7 repelling beads joined by 11 springs

Classical beads a to g move in a plane. Each of the springs ab, ad, bc, bd, be, bg, cd, ce, cf, de, ef has the energy r²/2, and each of the 21 pairs of beads adds −ln r, r being their distance. Springs can cross. Enclose the lowest energy E₀.

Bounds are rounded outwards (lower ones down, upper ones up), the best c down, and energies in other dimensions up. Unless stated otherwise, gaps come from the printed bounds.

For any w > 0, −ln r ≥ m(w) − wr²/2 with m = (1 + ln w)/2, and equality at w = 1/r². Giving each pair a weight w leaves Σ m(w) plus a quadratic form in the positions, with the matrix Ω = L − L(w), where L is the springs' graph Laplacian and L(w) that of the weights. So Ω ⪰ 0 proves E₀ ≥ Σ m(w).

Equal weights. The degrees are 2, 5, 4, 4, 4, 2, 1, and det(λ − L) = λ(λ − 5)(λ⁵ − 17λ⁴ + 105λ³ − 287λ² + 340λ − 140). Its lowest nonzero root, 0.9157, must cover the eigenvalue 7w of L(w), so w = 0.1308 (rounded down) and E₀ ≥ −10.86.

Paths. There are 11, 8, 2 pairs at graph distances D = 1, 2, 3. Try w = c/D². By Cauchy–Schwarz a pair's r² is at most D times the sum of r² along a shortest path, so it loads each spring there by c/D, shared equally among such paths. The loads, divided by c, are
bg: 1 + 4/2 + 1/3 = 3.3333
bc be: 1 + 2/2 + (3/4)/3 = 2.25
ab: 1 + 2/2 + (1/2)/3 = 2.1667
cf ef: 1 + 1/2 + 1/3 = 1.8333
ad: 1 + 1/2 + (1/2)/3 = 1.6667
cd de: 1 + 1/2 + (1/4)/3 = 1.5833
bd: 1 + 1/2 = 1.5
ce: 1
Loads up to 1 keep Ω ⪰ 0, so c ≈ 0.3000. The unrounded c gives m ≈ −0.1020, −0.7951, −1.2006 and E₀ ≥ −9.89. Testing Ω directly allows c = 0.412, for −6.56.

Free weights. E is convex in the Gram matrix of the beads, so its minimum in 6 dimensions is easy to find, and its unrounded distances give the best w, here rounded down.
pairs | D | r | w | m | r in 2D
ab | 1 | 1.437 | 0.484 | 0.1372 | 1.42
ad | 1 | 1.294 | 0.597 | 0.2421 | 1.30
bc be | 1 | 1.565 | 0.408 | 0.0518 | 1.44–1.71
bd | 1 | 1.034 | 0.936 | 0.4669 | 1.00
bg | 1 | 1.950 | 0.263 | −0.1678 | 1.95
cd de | 1 | 1.247 | 0.643 | 0.2792 | 1.13–1.37
ce | 1 | 0.795 | 1.58 | 0.7287 | 0.76
cf ef | 1 | 1.369 | 0.533 | 0.1854 | 1.33–1.40
ac ae | 2 | 2.475 | 0.163 | −0.4070 | 2.42–2.56
ag | 2 | 2.641 | 0.143 | −0.4725 | 2.61
bf | 2 | 2.798 | 0.127 | −0.5318 | 2.82
cg eg | 2 | 3.345 | 0.0893 | −0.7079 | 3.13–3.61
df | 2 | 2.422 | 0.17 | −0.3860 | 2.45
dg | 2 | 2.950 | 0.114 | −0.5858 | 2.92
af | 3 | 3.713 | 0.0725 | −0.8121 | 3.74
fg | 3 | 4.466 | 0.0501 | −0.9969 | 4.50
Ω has the diagonal 0.378, 2.374, 0.584, 0.897, 0.584, 0.514, 0.251, and exact elimination finds only the positive pivots 0.378, 1.67, 0.432, 0.004, 0.006, 0.001. So E₀ ≥ −3.575. Weights of 14 digits (<0.01 s) give −3.561, and with the best of 150 descents in 2D,
−3.561 ≤ E₀ ≤ −3.509.

Relative to the spring energy, which the virial theorem fixes at 10.5, the gap is 70% with equal weights, 61% with paths, 29% with the best c and 0.50% with free weights. The relaxed optimum spans 3 dimensions (numerically), with Σx² = 13.0, 3.61, 0.316 along its principal axes. The trial has Σx² = 13.4, 3.76. Of the gap, from unrounded values, 1.6% is the quadratic form Ω, and the tangents lose 98.4%, led by the rows of cd (36.6%), bc (29.3%) and cg (20.4%). The best energies found in 1D (−2.261) and in 3D (−3.560) obey the same bound.